Stretching zero-point energy of 2-oxetanone

Consider the 4 bonds to hydrogen of 2-oxetanone (SMILES O=C1CCO1), leaving out all other motion: 1 and 2 are C–H (1.099 Å, a = 1.93 Å⁻¹); 3 and 4 are C–H (1.100 Å, a = 1.95 Å⁻¹). With Δrᵢ a bond's extension and aᵢ its Morse parameter, let xᵢ = aᵢΔrᵢ ∈ ℝ, pᵢ = −i∂/∂xᵢ and yᵢ = 1 − exp(−xᵢ). Wilson's kinetic matrix and B3LYP/def2-SVP force constants, rounded and without couplings under 0.4%, give symmetric matrices g and f. In cm⁻¹, H = p·gp + y·fy, with

p·gp = 67.5(p₁² + p₂²) + 68.9(p₃² + p₄²) − 3.5p₁p₂ − 3.7p₃p₄,
y·fy = 36300(y₁² + y₂²) + 35300(y₃² + y₄²) + 350y₁y₂ + 530y₃y₄.

Bound its lowest eigenvalue E. All claims are about this model, not about experiment.

Bounds, including any figure marked "at least", are rounded outwards (lower ones down, upper ones up); within lower bounds, ε and d·η/2 are rounded up, and the bonds' energies down, while the full N is shrunk slightly. The percentages below come from the printed numbers.

Uncoupled, each bond would be a Morse oscillator with energy √(gᵢᵢfᵢᵢ) − gᵢᵢ/4, in all 2·1548.4524 + 2·1542.3166 = 6181.5380. Since |2gᵢⱼpᵢpⱼ| ≤ ε(gᵢᵢpᵢ² + gⱼⱼpⱼ²) for ε = |gᵢⱼ|/√(gᵢᵢgⱼⱼ), and likewise for f, paying for the cross terms leaves the shares (0.974, 0.974, 0.973, 0.973) of the gᵢᵢ and (0.995, 0.995, 0.992, 0.992) of the fᵢᵢ. So E ≥ 2·1524.54 + 2·1515.41 = 6079.9, and with one quantum in bond 3 the next level is at least 9010.18.

Completing a square with any vector field F(x) gives p·gp ≥ div F − F·g⁻¹F. Take F = N(y − η) for a matrix N with diagonal d, so that div F = Σdᵢ(1 − yᵢ), and put η = f⁻¹d/2. What remains is a quadratic form, and

E ≥ tr N − d·η/2 whenever f − Nᵀg⁻¹N ⪰ 0.

For N = diag(1548.6, 1548.6, 1544.2, 1544.2) that matrix has the pivots 748, 2.11, 666, 2.37, and E ≥ 6185.6 − 66.40. The choice N = √(gf) makes the matrix vanish. Its trace is half the sum of the harmonic frequencies 3088.5, 3097.2, 3148.8, 3163.3, which before their rounding is at least 6248.9077. It has d = (1565.14, 1565.14, 1559.31, 1559.31) and η = (0.0215, 0.0215, 0.0219, 0.0219), whose unrounded values give d·η/2 ≤ 67.7634. A rounded version that passes the test exactly is N = [1565.13, −16.52, 0, 0; −16.52, 1565.13, 0, 0; 0, 0, 1559.3, −15.09; 0, 0, −15.09, 1559.3], which gives 6181.097.

From above, take the product of exp(−bᵢ(1 − mᵢ)xᵢ + bᵢyᵢ), with b = (23.19, 23.19, 22.63, 22.63) and means ⟨y⟩ = m = (0.0215, 0.0215, 0.0219, 0.0219). Its energy is 3056.731 (kinetic) + 3057.390 (variances) + 67.836 (m·fm). Ritz's method multiplies it by polynomials in y. Each distance below is to the best opposite bound, 6181.150481 or 6181.150482, relative to the anharmonic correction 67.7634.

method | bound | distance | time
N diagonal | ≥ 6119.20 | 91% | 10 ms
N on bonds that meet (8 entries) | ≥ 6181.1443 | 0.0091% | 20 ms
N full (16 entries) | ≥ 6181.1443 | 0.0091% | 7 ms
degree 0 (1 function) | ≤ 6181.96 | 1.2% | 30 ms
degree 2 (15 functions) | ≤ 6181.163 | 0.018% | 30 ms
degree 4 (70 functions) | ≤ 6181.150493 | 1.8×10⁻⁵% | 30 ms
degree 6 (210 functions) | ≤ 6181.150482 | 1.5×10⁻⁶% | 40 ms

Temple's inequality, with the variance 0.0008355 at degree 6 and the next level's bound 9010.18, gives E ≥ 6181.150481. That beats the full N. So 6181.150481 ≤ E ≤ 6181.150482 for 2-oxetanone, and the uncoupled value is too high by at least 0.38.

Forcing some entries of N to zero, and maximizing its trace again, shows what the 4 kinds of pair with the largest |NᵢⱼNⱼᵢ| are worth; the loss is the fall in the lower bound. Couplings are relative to the geometric mean of the diagonal, and the correlation of the y's is the Ritz state's.

pairs | bonds | in g | in f | correlation | loss
(1,2) | C–H, C–H | −0.026 | 0.005 | −0.015 | 32
(3,4) | C–H, C–H | −0.027 | 0.008 | −0.017 | 30
(1,3) (2,4) | C–H, C–H | 0 | 0 | 0.000 | <0.3
(1,4) (2,3) | C–H, C–H | 0 | 0 | 0.000 | <0.3

For other masses, recalculate the full N, and the Ritz value at degree 6 with b and m adapted to the new g. A deuteron on bond 1 makes g₁₁ = 36.37 and 5772.4071 ≤ E ≤ 5772.4139. A deuteron on bond 3 makes g₃₃ = 37.12 and 5773.9988 ≤ E ≤ 5774.0056. In this model deuterium therefore prefers bond 1 (C–H), by at least 1.5 cm⁻¹.

Gaps and ratios use the printed bounds unless stated. Intermediate decimals and uncertified values are each rounded from full precision. The final lower bound is from Temple's inequality. The rounded N that is printed proves less.